A ground-state mean from energy bounds: the transverse-field Ising model on a tree of five sites

Each site has a spin ½ with Pauli matrices X, Y, Z, and a string is a product of these. Enclose ⟨O⟩ in any ground state, for
  (a) H = 4Z₁Z₂ + 4Z₂Z₃ + 3Z₂Z₄ + 4Z₄Z₅ − 3X₁ − 3X₂ − 3X₃ − X₄ − 4X₅
    O = −Z₁Z₂ − Z₂Z₃ − Z₂Z₄ − Z₄Z₅
  (b) H = −Z₁Z₂ − Z₂Z₃ + 2Z₂Z₄ − Z₄Z₅ − X₁ − 4X₂ − X₃ − 2X₄ − X₅
    O = X₁ + X₂ + X₃ + X₄ + X₅

Bounds are rounded outwards (lower ones down, upper ones up). Percentages come from the rounded numbers as printed.

(a) For an upper bound, take these blocks side by side (unnormalized, with Z = 1 on ↑):
  2|↑↑⟩ + |↑↓⟩ + 6|↓↑⟩ + |↓↓⟩ on sites 1 and 2, with ⟨X₁⟩ = 13/21, ⟨X₂⟩ = 8/21, ⟨Z₂⟩ = 19/21, ⟨Z₁Z₂⟩ = −16/21
  |↑⟩ + 3|↓⟩ on site 3, with ⟨X₃⟩ = 3/5, ⟨Z₃⟩ = −4/5
  |↑↑⟩ + |↑↓⟩ + 7|↓↑⟩ + 3|↓↓⟩ on sites 4 and 5, with ⟨X₄⟩ = 1/3, ⟨Z₄⟩ = −14/15, ⟨X₅⟩ = 11/15, ⟨Z₄Z₅⟩ = −2/3
A term's mean is the product of its parts' means in the blocks. This gives ⟨H⟩ = 4·(−16/21) + 4·(19/21)·(−4/5) + 3·(19/21)·(−14/15) + 4·(−2/3) − 3·(13/21) − 3·(8/21) − 3·(3/5) − 1/3 − 4·(11/15) = −2017/105 ≤ −19.2095.

If K = H + λO has ⟨K⟩ ≥ L in every state, then in a ground state λ⟨O⟩ is at least L minus the trial energy.

For λ = 2, K = 2Z₁Z₂ + 2Z₂Z₃ + Z₂Z₄ + 2Z₄Z₅ − 3X₁ − 3X₂ − 3X₃ − X₄ − 4X₅. On any set of mutually anticommuting strings P, Σ⟨P⟩² ≤ 1, because the operator Σ⟨P⟩P has the mean Σ⟨P⟩² and squares to that same number. These inequalities can be added with weights. The weighted sets
  3 × {Z₁Z₂, X₁}
  1 × {Z₁Z₂, X₂}
  1 × {Z₂Z₃, X₂}
  3 × {Z₂Z₃, X₃}
  1 × {Z₂Z₄, X₂}
  1 × {Z₂Z₄, X₄}
  4 × {Z₄Z₅, X₅}
add up to 4⟨Z₁Z₂⟩² + 4⟨Z₂Z₃⟩² + 2⟨Z₂Z₄⟩² + 4⟨Z₄Z₅⟩² + 3⟨X₁⟩² + 3⟨X₂⟩² + 3⟨X₃⟩² + ⟨X₄⟩² + 4⟨X₅⟩² ≤ 14. By Cauchy–Schwarz, with each squared coupling divided by its coefficient in that sum,
  ⟨K⟩² ≤ 14·(4/4 + 4/4 + 1/2 + 4/4 + 9/3 + 9/3 + 9/3 + 1 + 16/4) = 245,
so ⟨O⟩ ≥ (−√245 + 19.2095)/2 ≥ 1.778.

For λ = −4, K = 8Z₁Z₂ + 8Z₂Z₃ + 7Z₂Z₄ + 8Z₄Z₅ − 3X₁ − 3X₂ − 3X₃ − X₄ − 4X₅. The weighted sets
  5 × {Z₁Z₂, X₁}
  1 × {Z₁Z₂, X₂}
  1 × {Z₂Z₃, X₂}
  5 × {Z₂Z₃, X₃}
  3 × {Z₂Z₄, X₂}
  2 × {Z₂Z₄, X₄}
  6 × {Z₄Z₅, X₅}
add up to 6⟨Z₁Z₂⟩² + 6⟨Z₂Z₃⟩² + 5⟨Z₂Z₄⟩² + 6⟨Z₄Z₅⟩² + 5⟨X₁⟩² + 5⟨X₂⟩² + 5⟨X₃⟩² + 2⟨X₄⟩² + 6⟨X₅⟩² ≤ 23. By Cauchy–Schwarz,
  ⟨K⟩² ≤ 23·(64/6 + 64/6 + 49/5 + 64/6 + 9/5 + 9/5 + 9/5 + 1/2 + 16/6) = 34753/30,
so ⟨O⟩ ≤ (√(34753/30) − 19.2095)/4 ≤ 3.707.

Hence 1.778 ≤ ⟨O⟩ ≤ 3.707, which is 24% of [−4, 4]. Numerically (uncertified) ⟨O⟩ ≈ 2.883.

(b) For an upper bound, start from the state with X₁ = X₂ = X₃ = X₄ = X₅ = 1. With c = cos θ and s = sin θ, U = exp(iθG/2) has U†PU = cP + i·sPG if P anticommutes with G. Apply U in turn for
  G = Y₂Z₄, c₁ = 24/25, s₁ = −7/25
  G = Z₄Y₅, c₂ = 24/25, s₂ = 7/25
  G = Z₂Y₃, c₃ = 40/41, s₃ = 9/41
  G = Y₁Z₂, c₄ = 40/41, s₄ = 9/41
Only products of the fixed strings have nonzero means in the starting state, so ⟨Z₁Z₂⟩ = s₄ = 9/41, ⟨Z₂Z₃⟩ = s₃ = 9/41, ⟨Z₂Z₄⟩ = s₁ = −7/25, ⟨Z₄Z₅⟩ = s₂ = 7/25, ⟨X₁⟩ = c₄ = 40/41, ⟨X₂⟩ = c₁c₃c₄ = 1536/1681, ⟨X₃⟩ = c₃ = 40/41, ⟨X₄⟩ = c₁c₂ = 576/625, ⟨X₅⟩ = c₂ = 24/25. This gives ⟨H⟩ = −9/41 − 9/41 + 2·(−7/25) − 7/25 − 40/41 − 4·(1536/1681) − 40/41 − 2·(576/625) − 24/25 ≤ −9.6884.

For λ = 1, K = −Z₁Z₂ − Z₂Z₃ + 2Z₂Z₄ − Z₄Z₅ − 3X₂ − X₄. The weighted sets
  3 × {Z₁Z₂, X₂}
  3 × {Z₂Z₃, X₂}
  5 × {Z₂Z₄, X₂}
  1 × {Z₂Z₄, X₄}
  3 × {Z₄Z₅, X₄}
add up to 3⟨Z₁Z₂⟩² + 3⟨Z₂Z₃⟩² + 6⟨Z₂Z₄⟩² + 3⟨Z₄Z₅⟩² + 11⟨X₂⟩² + 4⟨X₄⟩² ≤ 15. By Cauchy–Schwarz,
  ⟨K⟩² ≤ 15·(1/3 + 1/3 + 4/6 + 1/3 + 9/11 + 1/4) = 1805/44,
so ⟨O⟩ ≥ (−√(1805/44) + 9.6884) ≥ 3.283.

For λ = −4, K = −Z₁Z₂ − Z₂Z₃ + 2Z₂Z₄ − Z₄Z₅ − 5X₁ − 8X₂ − 5X₃ − 6X₄ − 5X₅. The weighted sets
  5 × {Z₁Z₂, X₁}
  1 × {Z₁Z₂, X₂}
  1 × {Z₂Z₃, X₂}
  5 × {Z₂Z₃, X₃}
  6 × {Z₂Z₄, X₂}
  5 × {Z₂Z₄, X₄}
  1 × {Z₄Z₅, X₄}
  5 × {Z₄Z₅, X₅}
add up to 6⟨Z₁Z₂⟩² + 6⟨Z₂Z₃⟩² + 11⟨Z₂Z₄⟩² + 6⟨Z₄Z₅⟩² + 5⟨X₁⟩² + 8⟨X₂⟩² + 5⟨X₃⟩² + 6⟨X₄⟩² + 5⟨X₅⟩² ≤ 29. By Cauchy–Schwarz,
  ⟨K⟩² ≤ 29·(1/6 + 1/6 + 4/11 + 1/6 + 25/5 + 64/8 + 25/5 + 36/6 + 25/5) = 19053/22,
so ⟨O⟩ ≤ (√(19053/22) − 9.6884)/4 ≤ 4.936.

Hence 3.283 ≤ ⟨O⟩ ≤ 4.936, which is 17% of [−5, 5]. Numerically ⟨O⟩ ≈ 4.621.